Testing the pair occupations of four fermion modes

Let pᵢ = ⟨nᵢ⟩ and pᵢⱼ = ⟨nᵢnⱼ⟩, in percent. Does any state, with any mixture of particle numbers, have these values?
  (a) p₁ = 55, p₂ = 65, p₃ = 70, p₄ = 65, p₁₂ = 20, p₁₃ = 35, p₁₄ = 30, p₂₃ = 40, p₂₄ = 35, p₃₄ = 40
  (b) p₁ = 60, p₂ = 60, p₃ = 50, p₄ = 45, p₁₂ = 40, p₁₃ = 35, p₁₄ = 20, p₂₃ = 15, p₂₄ = 35, p₃₄ = 20
  (c) p₁ = 65, p₂ = 30, p₃ = 40, p₄ = 25, p₁₂ = 20, p₁₃ = 20, p₁₄ = 25, p₂₃ = 20, p₂₄ = 10, p₃₄ = 10
  (d) p₁ = 55, p₂ = 20, p₃ = 35, p₄ = 75, p₁₂ = 10, p₁₃ = 20, p₁₄ = 30, p₂₃ = 10, p₂₄ = 20, p₃₄ = 25

(a) A two-body density matrix must obey the N-representability conditions D, G and Q. Their diagonal parts say that a pair's four outcomes have nonnegative probabilities, pᵢⱼ, pᵢ − pᵢⱼ, pⱼ − pᵢⱼ and 100 − pᵢ − pⱼ + pᵢⱼ:
modes | both | first only | second only | neither
1 2 | 20 | 35 | 45 | 0
1 3 | 35 | 20 | 35 | 10
1 4 | 30 | 25 | 35 | 10
2 3 | 40 | 25 | 30 | 5
2 4 | 35 | 30 | 30 | 5
3 4 | 40 | 30 | 25 | 5
For three modes, the unknown ⟨nᵢnⱼnₖ⟩ cancels between opposite outcomes. All three agree with probability 100 − pᵢ − pⱼ − pₖ + pᵢⱼ + pᵢₖ + pⱼₖ (the T1 condition), and i alone differs with pᵢ − pᵢⱼ − pᵢₖ + pⱼₖ (T2):
modes | agree | each alone differs
1 2 3 | 5 | 40, 40, 15
1 2 4 | 0 | 40, 40, 20
1 3 4 | 15 | 30, 25, 30
2 3 4 | 15 | 30, 25, 30

All pass. But X = n₁ + n₂ + n₃ + n₄ − 2 is a whole number, so X(X − 1)/2 ≥ 0. As n² = n, its mean in percent would be
  300 − 2p₁ − 2p₂ − 2p₃ − 2p₄ + p₁₂ + p₁₃ + p₁₄ + p₂₃ + p₂₄ + p₃₄ = 300 − 110 − 130 − 140 − 130 + 20 + 35 + 30 + 40 + 35 + 40 = −10,
so no state has these values.

(b) For pairs:
modes | both | first only | second only | neither
1 2 | 40 | 20 | 20 | 20
1 3 | 35 | 25 | 15 | 25
1 4 | 20 | 40 | 25 | 15
2 3 | 15 | 45 | 35 | 5
2 4 | 35 | 25 | 10 | 30
3 4 | 20 | 30 | 25 | 25
For triples:
modes | agree | each alone differs
1 2 3 | 20 | 0, 40, 40
1 2 4 | 30 | 35, 5, 30
1 3 4 | 20 | 25, 15, 40
2 3 4 | 15 | 30, 50, 5

All pass, and a mixture of occupations has these values: 5% 0001, 15% 0010, 20% 0101, 15% 1010, 5% 1011, 25% 1100, 15% 1111.

(c) For pairs:
modes | both | first only | second only | neither
1 2 | 20 | 45 | 10 | 25
1 3 | 20 | 45 | 20 | 15
1 4 | 25 | 40 | 0 | 35
2 3 | 20 | 10 | 20 | 50
2 4 | 10 | 20 | 15 | 55
3 4 | 10 | 30 | 15 | 45
For triples:
modes | agree | each alone differs
1 2 3 | 25 | 45, 10, 20
1 2 4 | 35 | 30, 25, 10
1 3 4 | 25 | 30, 35, 10
2 3 4 | 45 | 10, 20, 25

All pass, and a mixture of occupations has these values: 5% 0000, 20% 0010, 10% 0100, 30% 1000, 15% 1001, 10% 1110, 10% 1111.

(d) For pairs:
modes | both | first only | second only | neither
1 2 | 10 | 45 | 10 | 35
1 3 | 20 | 35 | 15 | 30
1 4 | 30 | 25 | 45 | 0
2 3 | 10 | 10 | 25 | 55
2 4 | 20 | 0 | 55 | 25
3 4 | 25 | 10 | 50 | 15
For triples:
modes | agree | each alone differs
1 2 3 | 30 | 35, 20, 15
1 2 4 | 10 | 35, 20, 35
1 3 4 | 10 | 30, 20, 40
2 3 4 | 25 | 15, 20, 40

All pass, and a mixture of occupations has these values: 20% 0001, 15% 0011, 10% 0101, 15% 1000, 20% 1001, 10% 1010, 10% 1111.